Temple and Lehmann bounds for the Cornell potential for bottom–charm mesons in the p wave

In the continuum in three dimensions, H = −0.4∇² + V(r), in GeV and GeV⁻¹, for a reduced mass of 1.25, with V(r) = −0.4/r + 0.15r. Bound the lowest level E with ℓ = 1, using N-term polynomials in r times r² e^(−0.9r) or in r² times r² e^(−0.15r²) as reduced radial functions. Errors are relative to the kinetic energy.

Bounds are rounded outwards (lower ones down, upper ones up), and Temple's parameter ρ is rounded down. Errors and the gap come from the printed numbers.

Temple's bound, E ≥ ⟨H⟩ − σ²/(ρ − ⟨H⟩) with σ² = ⟨H²⟩ − ⟨H⟩², follows from (H − E)(H − ρ) ≥ 0. It needs a ρ above ⟨H⟩ and no higher than the rest of this sector's spectrum. Interval arithmetic shows V + 0.8/r² ≥ 1.3252 + 0.0154224/sinh²(0.18r) − 1.310967504 sech²(0.18r). That Pöschl–Teller potential, a constant plus 0.4[α²s(s − 1)/sinh²(αr) − α²b(b + 1) sech²(αr)] with α = 0.18, s = 1.7 and b = 9.57, adds 0.4[−α²(b − s − 2n)²] to that constant for n nodes. It therefore has its second level at 1.3252 + 0.4[−(0.18·5.87)²] ≈ 0.8786, so take ρ = 0.87. For reference, node counting gives 0.54186995 < E < 0.54186996, with a kinetic energy near 0.292. The tables give the N-term Ritz upper bound, that state's variance and Temple bound, and Lehmann's lower bound. Brackets give errors from the middle of the node count's interval.

For u = r² e^(−0.9r), Hu/u = 1.04/r − 0.324 + 0.15r. ⟨1/r⟩ = 9/20 = 0.45 and ⟨r⟩ = 25/9 ≈ 2.77778, so ⟨H⟩ ≈ 0.560667. The square is 1.0816/r² − 0.67392/r + 0.416976 − 0.0972r + 0.0225r², so ⟨H²⟩ ≈ 0.292032 − 0.303264 + 0.416976 − 0.270000 + 0.208333 ≈ 0.344077 and σ² ≈ 0.029730. Temple subtracts 0.029730/0.30933 ≈ 0.09611.
With u normalized and ru added, the matrices of 1, H and H² are S ≈ [[1, 2.77778], [2.77778, 9.25926]], H ≈ [[0.560667, 1.52889], [1.52889, 5.69012]] and G ≈ [[0.344077, 0.828932], [0.828932, 3.75158]]. From the unrounded entries, Ritz's equation is λ² − 1.54720λ + 0.552589 ≈ 0. Lehmann's bound, the best Temple bound in the span, is the root below ρ of det(G − ρH − λ(H − ρS)), here λ² − 3.17411λ + 1.39838 ≈ 0.
N | Ritz | its σ² | its Temple bound | Lehmann
1 | 0.561 (6.6%) | 0.0297 | 0.464 (27%) | 0.464 (27%)
2 | 0.5595 (6.0%) | 0.02254 | 0.486 (19%) | 0.528 (4.7%)
3 | 0.543804 (0.66%) | 0.001764 | 0.5383 (1.2%) | 0.5400 (0.64%)
4 | 0.54237 (0.17%) | 0.00210 | 0.5359 (2.0%) | 0.5400 (0.64%)
6 | 0.541910 (0.014%) | 0.0000648 | 0.54171 (0.055%) | 0.541771 (0.034%)
8 | 0.5418758 (0.0020%) | 0.0000355 | 0.54176 (0.038%) | 0.541833 (0.013%)
At N = 8 (0.1 s), the Ritz state's innermost 1% of probability carries 71% of σ², and its outermost 1% carries 11%. The node count's ρ = 0.892 would take Lehmann's bound to 0.541857 (0.0044%).

For u = r² e^(−0.15r²), Hu/u = −0.4/r + 0.6 + 0.15r − 0.036r². ⟨1/r⟩ = 2√30/(15√π) ≈ 0.4120258, ⟨r⟩ = 8√30/(9√π) ≈ 2.746839 and ⟨r²⟩ = 25/3 ≈ 8.333333, so ⟨H⟩ ≈ 0.5472155. The square is 0.16/r² − 0.48/r + 0.24 + 0.2088r − 0.0207r² − 0.0108r³ + 0.001296r⁴, so ⟨H²⟩ ≈ 0.032000 − 0.197772 + 0.240000 + 0.573540 − 0.172500 − 0.296659 + 0.126000 ≈ 0.304609 and σ² ≈ 0.005164. Temple subtracts 0.005164/0.3228 ≈ 0.01600.
Adding r²u gives S ≈ [[1, 8.33333], [8.33333, 97.2222]], H ≈ [[0.547215, 4.52152], [4.52152, 63.1161]] and G ≈ [[0.304609, 2.48044], [2.48044, 44.5115]]. From the unrounded entries, Ritz's equation is λ² − 1.47452λ + 0.507382 ≈ 0. Lehmann's is λ² − 1.73252λ + 0.638180 ≈ 0.
N | Ritz | its σ² | its Temple bound | Lehmann
1 | 0.5473 (1.9%) | 0.00516 | 0.531 (3.7%) | 0.531 (3.7%)
2 | 0.5471 (1.8%) | 0.00511 | 0.531 (3.7%) | 0.531 (3.7%)
3 | 0.54278 (0.31%) | 0.00197 | 0.5367 (1.8%) | 0.5381 (1.3%)
4 | 0.54256 (0.24%) | 0.00168 | 0.5374 (1.5%) | 0.5381 (1.3%)
6 | 0.54211 (0.082%) | 0.000929 | 0.5392 (0.91%) | 0.5396 (0.78%)
8 | 0.54199 (0.041%) | 0.000616 | 0.5401 (0.61%) | 0.5403 (0.54%)
At N = 8 (0.1 s), the Ritz state's innermost 1% of probability carries 72% of σ², and its outermost 1% carries 4%.

With ρ = 0.87, the tables give at best 0.541833 ≤ E ≤ 0.5418758, a gap of 0.015%.